Lattice gas on the square-hexagon-dodecagon lattice, with V₁, V₁′, V₂, V₃ and V₅

The infinite square-hexagon-dodecagon lattice has sites (1,−4), (3,−4), (4,−3), (4,−1), (−4,1), (3,1), (4,2), (−4,3), (1,3), (−3,4), (−1,4), (2,4), repeated with periods (5,5) and (−5,10), with metric R² = x² + xy + y². Each site has an occupation n = 0 or 1, and H = Σ V nᵢnⱼ, counting each pair once, with couplings labelled by symmetry class.

class | R² | example | pairs per site
1 | 3 | (3,1) to (4,2) | 1/2
1′ | 3 | (4,−1) to (3,1) | 1/2
2 | 4 | (3,1) to (1,3) | 1/2
3 | 7 | (4,2) to (1,3) | 1/2
5 | 12 | (7,−1) to (3,1) | 1/2

Bound the least energy per site E₀ at each density θ from 0 to 1/2, for (V₁, V₁′, V₂, V₃, V₅) = (5, 1, 4, 2, −1), (10, −9, 2, 3, −1) and (20, −6, 6, 17, 11).

With spatial averages θ = ⟨n⟩ and P = ⟨nᵢnⱼ⟩, the energy per site is E = (1/2)V₁P₁ + (1/2)V₁′P₁′ + (1/2)V₂P₂ + (1/2)V₃P₃ + (1/2)V₅P₅. An inequality that holds in every state of a small cluster can be averaged over all the cluster's symmetry images. That makes it a linear constraint on these moments in any configuration, periodic or not. Below, a, b, c, … are the values on a cluster's sites, in order, and brackets give the classes of their pairs. Coexisting domains of two structures attain the chord between their points (θ, E). Kanamori's method proves a chord to be E₀ by writing E minus the chord as a sum of nonnegative terms.

For (5, 1, 4, 2, −1), E = (5/2)P₁ + (1/2)P₁′ + 2P₂ + P₃ − (1/2)P₅. A search of periodic cells suggests these structures, with moments (θ, P₁, P₁′, P₂, P₃, P₅):
I: the empty lattice; (0, 0, 0, 0, 0, 0); E = 0
II: particles only where x + 5y ≡ 7, 13, 14, 26 mod 30 (24-site cell); (1/4, 0, 0, 0, 0, 1/4); E = −1/8
III: particles only at (4,−6), (4,−1), (−12,1), (6,1), (11,1), (−6,2), (1,3), (−3,4), with periods (5,5), (15,−15) (24-site cell); (1/3, 0, 0, 0, 1/6, 1/3); E = 0
IV: particles only where 4x − y ≡ 1, 2, 13, 14 mod 15 (12-site cell); (1/2, 0, 0, 0, 1/2, 0); E = 1/2

On the pair a (7,−1), b (3,1) [in class 5], L₁ = ⟨a(1−b)⟩ = θ − P₅ ≥ 0.
Chord I–II is exact, as E + (1/2)θ = (1/2)L₁ + (5/2)P₁ + (1/2)P₁′ + 2P₂ + P₃ ≥ 0.
On the rectangle a (3,1), b (4,2), c (1,3), d (2,4) [ab, cd in class 1; ac, bd in 2; ad, bc in 3], the integer N = a+b+c+d has ⟨N⟩ = 4θ and ⟨N²⟩ = 4θ + 4P₁ + 4P₂ + 4P₃, so (N−1)(N−2) ≥ 0 gives L₂ = 1 − 4θ + 2P₁ + 2P₂ + 2P₃ ≥ 0.
Chord II–III is exact, as E − ((3/2)θ − 1/2) = (1/2)L₁ + (1/2)L₂ + (3/2)P₁ + (1/2)P₁′ + P₂ ≥ 0.
On a (4,2), b (6,−2), c (4,−1), d (3,1) [bc, da in 1; cd in 1′; ab in 5], one of a = b, b ≠ c, c ≠ d, d ≠ a must fail. Their failure rates obey (2θ − 2P₅) + 2(1 − 2θ + 2P₁) + (1 − 2θ + 2P₁′) ≥ 1, or L₃ = 1 − 2θ + 2P₁ + P₁′ − P₅ ≥ 0.
Chord III–IV is exact, as E − (3θ − 1) = (1/2)L₂ + (1/2)L₃ + (1/2)P₁ + P₂ ≥ 0.

So at chemical potential μ the ground state has θ = 1/4 for −1/2 < μ < 3/2 and θ = 1/3 for 3/2 < μ < 3. A linear program at fixed θ also bounds E₀, starting from the range that the one-site moment leaves each term alone (Fréchet's inequalities). The table gives its bound at the θ of II, III and IV as larger clusters are admitted, and the worst gap there, relative to the 7/8 by which IV beats a random arrangement with the same θ, which has E = 11/8.

θ | 1/4 | 1/3 | 1/2 | gap
each term alone (Fréchet) | −1/8 | −1/6 | −1/4 | 86%
plus L on ≤ 4 sites | −1/8 | 0 | 1/2 | 0

For (10, −9, 2, 3, −1), E = 5P₁ − (9/2)P₁′ + P₂ + (3/2)P₃ − (1/2)P₅. The candidates are:
I: θ = 0, E = 0
V: particles only at (4,−3), (−12,1), (8,1), (1,3), (−6,4), (−1,4), with periods (5,5), (15,−15) (24-site cell); (1/4, 0, 1/4, 0, 0, 0); E = −9/8
VI: particles only at (4,−1), (3,1), (1,3), (−1,4), with periods (5,5), (−5,10) (12-site cell); (1/3, 0, 1/3, 1/6, 0, 0); E = −4/3
VII: particles only at (4,−3), (4,−1), (3,1), (1,3), (−3,4), (−1,4), with periods (5,5), (−5,10) (12-site cell); (1/2, 0, 1/3, 1/2, 0, 1/3); E = −7/6

On a (3,1), b (4,−1), c (6,1), d (4,2) [da in 1; ab, cd in 1′; bc in 5], one of a = b, b = c, c = d, d ≠ a must fail. Their failure rates obey 2(2θ − 2P₁′) + (2θ − 2P₅) + (1 − 2θ + 2P₁) ≥ 1, or L₄ = 2θ + P₁ − 2P₁′ − P₅ ≥ 0.
Chord I–V is exact, as E + (9/2)θ = (9/4)L₄ + (11/4)P₁ + P₂ + (3/2)P₃ + (7/4)P₅ ≥ 0.
Chord V–VI is exact, as E − (−(5/2)θ − 1/2) = (1/2)L₂ + (9/4)L₄ + (7/4)P₁ + (1/2)P₃ + (7/4)P₅ ≥ 0.
On a (3,1), b (4,−1), c (6,−2), d (4,2) [bc, da in 1; ab in 1′; cd in 5], one of a = b, b ≠ c, c ≠ d, d ≠ a must fail. Their failure rates obey (2θ − 2P₁′) + 2(1 − 2θ + 2P₁) + (1 − 2θ + 2P₅) ≥ 1, or L₅ = 1 − 2θ + 2P₁ − P₁′ + P₅ ≥ 0.
Chord VI–VII is exact, as E − (θ − 5/3) = (1/2)L₂ + (5/3)L₄ + (7/6)L₅ + (1/2)P₃ ≥ 0.
So θ = 1/4 for −9/2 < μ < −5/2 and θ = 1/3 for −5/2 < μ < 1. At θ = 1/2 the linear program's bound, with Fréchet's inequalities always kept, drops from −7/6 to −5/3 without L₂, −2 without L₄ and −7/4 without L₅. No other single L matters there.

For (20, −6, 6, 17, 11), E = 10P₁ − 3P₁′ + 3P₂ + (17/2)P₃ + (11/2)P₅. The candidates are:
I: θ = 0, E = 0
V: θ = 1/4, E = −3/4
VI: θ = 1/3, E = −1/2
VIII: particles only where x ≡ 1, 3 mod 5 (12-site cell); (1/2, 0, 0, 1/2, 0, 0); E = 3/2

Chord I–V is exact, as E + 3θ = (3/2)L₄ + (17/2)P₁ + 3P₂ + (17/2)P₃ + 7P₅ ≥ 0.
Chord V–VI is exact, as E − (3θ − 3/2) = (3/2)L₂ + (3/2)L₄ + (11/2)P₁ + (11/2)P₃ + 7P₅ ≥ 0.
Chord VI–VIII is exact, as E − (12θ − 9/2) = (3/2)L₂ + 3L₅ + P₁ + (11/2)P₃ + (5/2)P₅ ≥ 0.
So θ = 1/4 for −3 < μ < 3 and θ = 1/3 for 3 < μ < 12. At θ = 1/2 the linear program's bound drops from 3/2 to 0 without L₂ and 0 without L₅. No other single L matters there.

The searches whose results were kept took 0.01 s, with candidate clusters and inequalities already listed.